The mixture A₆B₄ in a one-dimensional trap, with Gaussian forces

Six bosons A of mass 3 and four bosons B of mass 1 move in ℝ, each with p²/2m + ½mx² (ħ = ω = 1). A pair at distance r has V = 0 for AA, V = −0.6 exp(−r²/4) for AB and V = −0.4 exp(−r²/4) for BB. E is the ground-state energy.

Bounds, including those on the pairs' levels, are rounded outwards (lower ones down, upper ones up). The gap and percentages come from the printed numbers.

The total mass is 18 + 4 = 22. Post's identity makes H − 1/2 a sum of pair terms ½wp² + ½kr² + V, with k = mm′/22 and w = (m + m′)²/(22mm′). Bazley's projection certifies their levels.
pair | number | k | w | √(wk) | first order | level ≥
AA | 15 | 9/22 | 2/11 | 0.2727 | 0.1364 + 0 | 0.1363
AB | 24 | 3/22 | 8/33 | 0.1818 | 0.0909 − 0.5196 | −0.4449
BB | 6 | 1/22 | 2/11 | 0.09091 | 0.0455 − 0.3266 | −0.3011
So E ≥ 0.5 + 15 × 0.1363 − 24 × 0.4449 − 6 × 0.3011 = −9.9397.

The internal kinetic energy of A₆ and B₄ can be reshared, since any normalized mix of pᵢ − P/N, pⱼ − P′/N′ and two species' relative momentum is conjugate to r, with P and P′ their total momenta. A share s from N bosons of total mass M gives like pairs w = 4s/M, and n unlike pairs √w = Σ√(s(N − 1)²/Mn) + √((M + M′)²/22MM′n). A gives 0.63 (was 9/11) to AA and 0.37 (was 2/11) to AB; B gives 0.75 (was 9/11) to AB and 0.25 (was 2/11) to BB (0.24 s to optimize).
pair | w, rounded down | √(wk) | first order | level ≥
AA | 0.63 × 2/9 ≥ 0.14000 | 0.2393 | 0.1197 + 0 | 0.1196
AB | [√(0.37 × 25/432) + √(0.75 × 3/32) + √(11/864)]² ≥ 0.27491 | 0.1936 | 0.0968 − 0.5155 | −0.4353
BB | 0.25 × 1 ≥ 0.25000 | 0.1066 | 0.0533 − 0.3176 | −0.2853
Now E ≥ 0.5 + 15 × 0.1196 − 24 × 0.4353 − 6 × 0.2853 = −9.8650.

From above take exp(−½Σar²), with a = 0.42 for AA, 0.22 for AB and 0.092 for BB. A pair has ⟨r²⟩ = (1/2)R and ⟨exp(−r²/4)⟩ = (1 + R/4)^(−1/2), where R is its resistance in a network of conductances a. Modes within A have stiffness 6 × 0.42 + 4 × 0.22 = 3.4 and within B have stiffness 6 × 0.22 + 4 × 0.092 = 1.688. Energies are rounded up.
pair | R | (1/4)a(1/m + 1/m′) | (1/4)kR | ⟨V⟩ | all such pairs
AA | 2/3.4 ≈ 0.58824 | 0.070000 | 0.060161 | 0 | 1.952415
AB | (5/6)/3.4 + (3/4)/1.688 + 1/5.280 ≈ 0.8788 | 0.073334 | 0.029960 | −0.543281 | −10.559688
BB | 2/1.688 ≈ 1.184834 | 0.046000 | 0.013465 | −0.351335 | −1.751220
With the centre of mass, E ≤ −9.8584.

So −9.8650 ≤ E ≤ −9.8584. The gap 0.0066 is 0.044% of the trial state's Σ|⟨V⟩| = 15.1, and resharing closed 92% of Post's. Gaussians of the unrounded widths overshoot the reshared levels by totals of 0.0009 for AA, 0.0044 for AB and 0.0011 for BB, leaving 0.0002 for the trial state's extra kinetic energy and rounding.

Changing only AB gives:
V for AB | A's share to AB | Post | reshared | upper
0.6 exp(−r²/4) | 0.068 | 14.271 | 14.571 | 15.032
−0.3 exp(−r²/4) | 0.28 | −3.431 | −3.380 | −3.374
−1.2 exp(−r²/4) | 0.5 | −23.212 | −23.025 | −23.017